Is the CCSD density matrix that of any state? H₂PO⁺ with P–H at 2.4 Å, (10e, 9o)

The model geometry is planar C2v, with these bond lengths in Å: P–O 1.46; each P–H 1.42. Angle: H1–P–H2 115°. From there P–H1 and P–H2 are set to 2.4 Å, the pieces moving rigidly. H is the Coulomb Hamiltonian of 10 electrons in the 9 natural orbitals of a ¹A₁ CASSCF/cc-pVDZ solution, with 7 inner orbitals (5 a₁, 1 b₁, 1 b₂) kept full. This finite model is defined by its integrals in double precision, and its lower bounds say nothing about the continuum.

Orbitals (C2v labels; main atomic weights):
1 (a₁): on P; P 3s 79%, P 3p 8%
2 (a₁): σ(P–O); O 2p 67%, P 3p 27%
3 (b₂): in-plane π(P–O); O 2p 73%, P 3p 25%
4 (b₁): π(P–O); O 2p 71%, P 3p 27%
5 (b₂): σ(P–H); H 1s 85%, P 3p 10%
6 (a₁): σ*(P–H); H 1s 95%
7 (b₁): π*(P–O); P 3p 64%, O 2p 26%, non-valence 10%
8 (b₂): mixed; P 3p 55%, O 2p 21%, non-valence 13%
9 (a₁): σ*(P–O); P 3p 46%, O 2p 16%, non-valence 18%

The determinant Φ with occupations |222220000⟩ lies at −416.1042 hartree. E is H's lowest singlet eigenvalue, in millihartree (mEh) from there, and −E will be called the correlation energy. Which positivity conditions do the CCSD moments break, and does that take the CCSD energy below E?

Energy bounds are rounded outwards (lower ones down, upper ones up), and the Hartree–Fock, MP2, CCSD and CCSD(T) energies towards E. The bounds' gaps, and the percentages that follow, come from the printed numbers.

⟨H⟩ is linear in the one- and two-electron density matrices (the moments), so its minimum under conditions that every state obeys is a lower bound, here certified in interval arithmetic. The minimizing moments are called the optimum. With annihilators a, occupations n = a†a and their total N, ⟨B†B⟩ ≥ 0 for any linear combination B of monomials aa (D), a†a† (Q) or a†a (G). For aaa (T1) or a†aa (T2), the three-electron terms cancel in ⟨B†B + BB†⟩ ≥ 0. The moments are spin-invariant, and obey the sum rules ⟨X(N − 10)⟩ = ⟨XS_z⟩ = 0 for X = 1 or a†a.

Full CI (1,408 ¹A₁ functions) gives a state Ψ with the leading weights |222220000⟩ 0.598, |222202000⟩ 0.321, |221120110⟩ 0.011, |222020200⟩ 0.011, |220220020⟩ 0.0070, |221102110⟩ 0.0058. Ψ proves E ≤ −304.218 and is numerically exact, so a lower bound's gap to that is its own slack. MP2, CCSD (iterated from the CISD amplitudes) and CCSD(T) are floating-point values for the same H, on the restricted Hartree–Fock solution that Φ relaxes to. Its HOMO–LUMO gap is 0.24 hartree. In mEh from Φ, it lies at −18.170, MP2 at −240.818, CCSD at −294.267 and CCSD(T) at −309.544.

The CCSD moments are symmetrized matrix elements between its left (Λ) and right states. They obey the sum rules and give its energy, but since the two states differ, squares need not be positive. Like the optima, they are uncertified. In this selection, n with no arrow counts both spins, and S is an orbital's spin.
rounded mean of | Ψ | CCSD | DQG+T1+T2 | DQG
n₁ | 1.991 | 1.993 | 1.990 | 1.975
n₂ | 1.969 | 1.972 | 1.969 | 1.963
n₃ | 1.942 | 1.953 | 1.940 | 1.928
n₄ | 1.933 | 1.938 | 1.930 | 1.917
n₅ | 1.299 | 1.329 | 1.300 | 1.345
n₆ | 0.703 | 0.672 | 0.703 | 0.675
n₇ | 0.070 | 0.064 | 0.072 | 0.085
n₈ | 0.062 | 0.051 | 0.064 | 0.077
n₉ | 0.031 | 0.028 | 0.032 | 0.035
a†₆↑a†₆↓a₅↓a₅↑ | −0.472 | −0.469 | −0.471 | −0.453
a†₇↑a†₇↓a₄↓a₄↑ | −0.129 | −0.129 | −0.131 | −0.140
a†₈↑a†₈↓a₃↓a₃↑ | −0.106 | −0.096 | −0.108 | −0.119
S₄·S₇ | −0.019 | −0.016 | −0.018 | −0.017
S₃·S₈ | −0.017 | −0.015 | −0.016 | −0.014

An eigenvalue is the least value of a condition's mean square over B with coefficients of norm 1. For the CCSD moments:
condition | eigenvalue | its operator B
D | −0.00050 | 0.69 a₈↓a₈↑ + 0.42 a₆↓a₆↑ − 0.32 a₉↓a₆↑ + 0.32 a₉↑a₆↓ + 0.31 a₅↓a₅↑ + …
Q | −0.00065 | 0.56 a†₃↑a†₅↓ − 0.56 a†₃↓a†₅↑ + 0.35 a†₅↑a†₅↓ + 0.32 a†₃↑a†₃↓ + 0.29 a†₆↑a†₆↓ + …
G | −0.0019 | 0.54 a†₅↑a₈↑ + 0.54 a†₅↓a₈↓ − 0.28 a†₁↑a₆↑ − 0.28 a†₁↓a₆↓ − 0.25 a†₄↑a₇↑ + …
T1 | −0.00046 | 0.90 a₆↓a₆↑a₅↑ + 0.21 a₆↓a₆↑a₃↑ − 0.19 a₈↑a₆↓a₁↑ + 0.19 a₈↑a₆↑a₁↓ − 0.14 a₈↑a₅↓a₅↑ + …
T2 | −0.014 | 0.55 a†₅↓a₆↓a₆↑ − 0.43 n₆↓a₅↑ − 0.43 n₆↑a₅↑ + 0.33 n₅↓a₅↑ − 0.16 n₇↑a₅↑ + …

CCSD violates D, for example on orbitals 3 [in-plane π(P–O)], 4 [π(P–O)], 7 [π*(P–O)] and 8 [mixed]. Take B₁ = a₄↑a₃↑ and B₂ = a₈↑a₇↑.
rounded mean of | Ψ | CCSD
B₁†B₁ = n₃↑n₄↑ | 0.94169 | 0.94784
B₂†B₂ = n₇↑n₈↑ | 0.00438 | 0.00216
B₁†B₂ = a†₃↑a†₄↑a₈↑a₇↑ | −0.04983 | −0.04641
In the last column the cross term's size exceeds the Cauchy–Schwarz limit √(0.94784×0.00216) = 0.04525. For B = B₁ + 18B₂, ⟨B†B⟩ = 0.94784 + 324×0.00216 − 36×0.04641 = −0.02308, against 0.56693 in Ψ.

CCSD violates Q, for example on orbitals 3 [in-plane π(P–O)] and 5 [σ(P–H)]. For B = a†₃↑a†₅↑, B†B = (1−n₃↑)(1−n₅↑) = 1 − n₃↑ − n₅↑ + n₃↑n₅↑ has the mean 0.00988 in Ψ, but −0.00011 in CCSD.

CCSD violates G, for example on orbitals 3 [in-plane π(P–O)], 4 [π(P–O)], 7 [π*(P–O)] and 8 [mixed]. Take B₁ = a†₇↑a₃↓, B₂ = a†₈↑a₄↓ and B₃ = a†₃↑a₇↓.
rounded mean of | Ψ | CCSD
B₁†B₁ = n₃↓(1−n₇↑) = n₃↓ − n₃↓n₇↑ | 0.94419 | 0.95033
B₂†B₂ = n₄↓(1−n₈↑) = n₄↓ − n₄↓n₈↑ | 0.94328 | 0.94920
B₃†B₃ = (1−n₃↑)n₇↓ = n₇↓ − n₃↑n₇↓ | 0.00805 | 0.00549
B₁†B₂ = a†₃↓a₇↑a†₈↑a₄↓ = −a†₃↓a†₈↑a₇↑a₄↓ | −0.00216 | −0.00209
B₁†B₃ = a†₃↓a₇↑a†₃↑a₇↓ = −a†₃↑a†₃↓a₇↓a₇↑ | 0.01548 | 0.01573
B₂†B₃ = a†₄↓a₈↑a†₃↑a₇↓ = a†₃↑a†₄↓a₈↑a₇↓ | −0.07630 | −0.07192
For B = B₁ − 3B₂ − 39B₃, the last column gives ⟨B†B⟩ = 0.95033 + 9×0.94920 + 1521×0.00549 + 6×0.00209 − 78×0.01573 − 234×0.07192 = −0.20026, against 2.62908 in Ψ.

CCSD violates T1, for example on orbitals 3 [in-plane π(P–O)], 5 [σ(P–H)] and 6 [σ*(P–H)]. Take B₁ = a₅↓a₅↑a₃↑, B₂ = a₅↑a₃↓a₃↑, B₃ = a₆↓a₆↑a₃↑ and B₄ = a₆↓a₆↑a₅↑ (braces are anticommutators).
rounded mean of | Ψ | CCSD
{B₁†, B₁} = n₃↑n₅↑n₅↓ + (1−n₃↑)(1−n₅↑)(1−n₅↓) = 1 − n₃↑ − n₅↑ − n₅↓ + n₃↑n₅↑ + n₃↑n₅↓ + n₅↑n₅↓ | 0.63714 | 0.63907
{B₂†, B₂} = n₃↑n₃↓n₅↑ + (1−n₃↑)(1−n₃↓)(1−n₅↑) | 0.62709 | 0.62879
{B₃†, B₃} = n₃↑n₆↑n₆↓ + (1−n₃↑)(1−n₆↑)(1−n₆↓) | 0.35468 | 0.35531
{B₄†, B₄} = n₅↑n₆↑n₆↓ + (1−n₅↑)(1−n₆↑)(1−n₆↓) | 0.00242 | 0.00133
{B₁†, B₂} = −[n₃↑n₅↑ − (1−n₃↑)(1−n₅↑)]a†₅↓a₃↓ = (1 − n₃↑ − n₅↑)a†₅↓a₃↓ | −0.00219 | −0.00174
{B₁†, B₃} = [n₃↑ + (1−n₃↑)]a†₅↑a†₅↓a₆↓a₆↑ = a†₅↑a†₅↓a₆↓a₆↑ | −0.47180 | −0.46858
{B₁†, B₄} = −[n₅↑ + (1−n₅↑)]a†₃↑a†₅↓a₆↓a₆↑ = −a†₃↑a†₅↓a₆↓a₆↑ | 0.00729 | 0.02252
{B₂†, B₃} = [n₃↑ + (1−n₃↑)]a†₃↓a†₅↑a₆↓a₆↑ = a†₃↓a†₅↑a₆↓a₆↑ | 0.00729 | 0.02252
{B₂†, B₄} = [n₅↑ + (1−n₅↑)]a†₃↑a†₃↓a₆↓a₆↑ = a†₃↑a†₃↓a₆↓a₆↑ | 0.00760 | 0.00506
{B₃†, B₄} = [n₆↑n₆↓ − (1−n₆↑)(1−n₆↓)]a†₃↑a₅↑ = −(1 − n₆↑ − n₆↓)a†₃↑a₅↑ | −0.00666 | −0.01881
For B = 7B₁ − B₂ + 12B₃ + 52B₄, the last column gives ⟨B†B + BB†⟩ = 49×0.63907 + 0.62879 + 144×0.35531 + 2704×0.00133 + 14×0.00174 − 168×0.46858 + 728×0.02252 − 24×0.02252 − 104×0.00506 − 1248×0.01881 = −0.13994, against 6.26289 in Ψ.

CCSD violates T2, for example on orbitals 5 [σ(P–H)], 6 [σ*(P–H)] and 7 [π*(P–O)]. Take B₁ = a†₆↓a₅↓a₅↑, B₂ = n₅↓a₆↑, B₃ = n₆↓a₆↑ and B₄ = n₇↓a₆↑, with {B₁†, B₄} = 0.
rounded mean of | Ψ | CCSD
{B₁†, B₁} = n₅↑n₅↓(1−n₆↓) + (1−n₅↑)(1−n₅↓)n₆↓ = n₆↓ + n₅↑n₅↓ − n₅↑n₆↓ − n₅↓n₆↓ | 0.9905 | 0.9932
{B₂†, B₂} = n₅↓n₆↑ + n₅↓(1−n₆↑) | 0.6497 | 0.6647
{B₃†, B₃} = n₆↑n₆↓ + (1−n₆↑)n₆↓ | 0.3514 | 0.3358
{B₄†, B₄} = n₆↑n₇↓ + (1−n₆↑)n₇↓ | 0.0349 | 0.0318
{B₁†, B₂} = −a†₅↓a₆↑a₅↓a†₅↑a†₅↓a₆↓ = −a†₅↑a†₅↓a₆↓a₆↑ | 0.4718 | 0.4686
{B₁†, B₃} = a†₅↑a†₅↓a₆↓a†₆↓a₆↓a₆↑ = a†₅↑a†₅↓a₆↓a₆↑ | −0.4718 | −0.4686
{B₂†, B₃} = n₅↓n₆↑n₆↓ + n₅↓(1−n₆↑)n₆↓ = n₅↓n₆↓ | 0.0035 | 0.0024
{B₂†, B₄} = n₅↓n₆↑n₇↓ + n₅↓(1−n₆↑)n₇↓ = n₅↓n₇↓ | 0.0227 | 0.0316
{B₃†, B₄} = n₆↑n₆↓n₇↓ + (1−n₆↑)n₆↓n₇↓ = n₆↓n₇↓ | 0.0123 | 0.0002
For B = 4B₁ − 3B₂ + 6B₃ + 3B₄, the last column gives ⟨B†B + BB†⟩ = 16×0.9932 + 9×0.6647 + 36×0.3358 + 9×0.0318 − 24×0.4686 − 48×0.4686 − 36×0.0024 − 18×0.0316 + 36×0.0002 = −0.1387, against 0.5984 in Ψ.

The lower bounds L are:
conditions | L | gap over −E | seconds
DQ | −1457.086 | 379% | 0.3
DQG | −324.039 | 6.5% | 0.5
DQG+T1 | −314.574 | 3.4% | 1.1
DQG+T1+T2 | −305.675 | 0.48% | 7.5
Each comes with an identity ⟨H⟩ − L = a sum of squares, which holds for any moments that obey the sum rules. Split by condition, the certificates found give, in mEh:
certificate | moments | D | Q | G | T1 | T2 | rounding | ⟨H⟩ − L
DQ | Ψ | 471.625 | 681.243 | – | – | – | 0.000 | 1152.868
DQ | CCSD | 465.983 | 696.836 | – | – | – | 0.000 | 1162.819
DQG | Ψ | 1.351 | 4.447 | 14.022 | – | – | 0.001 | 19.821
DQG | CCSD | 1.507 | 4.719 | 23.546 | – | – | 0.000 | 29.772
DQG+T1 | Ψ | 0.133 | 1.197 | 4.575 | 4.451 | – | 0.000 | 10.356
DQG+T1 | CCSD | 0.142 | 1.484 | 12.437 | 6.244 | – | 0.000 | 20.307
DQG+T1+T2 | Ψ | 0.045 | 0.024 | 0.533 | 0.028 | 0.827 | 0.000 | 1.457
DQG+T1+T2 | CCSD | 0.848 | 0.163 | 3.410 | 0.312 | 6.675 | 0.000 | 11.408

CCSD is at least 9.951 mEh above E (about 3.3% of −E), although no state has its moments. Only DQG+T1+T2 shows that CCSD(T) is below E, and puts it at least 3.869 mEh below (about 1.3% of −E). MP2 is at least 63.400 mEh above E (about 21% of −E).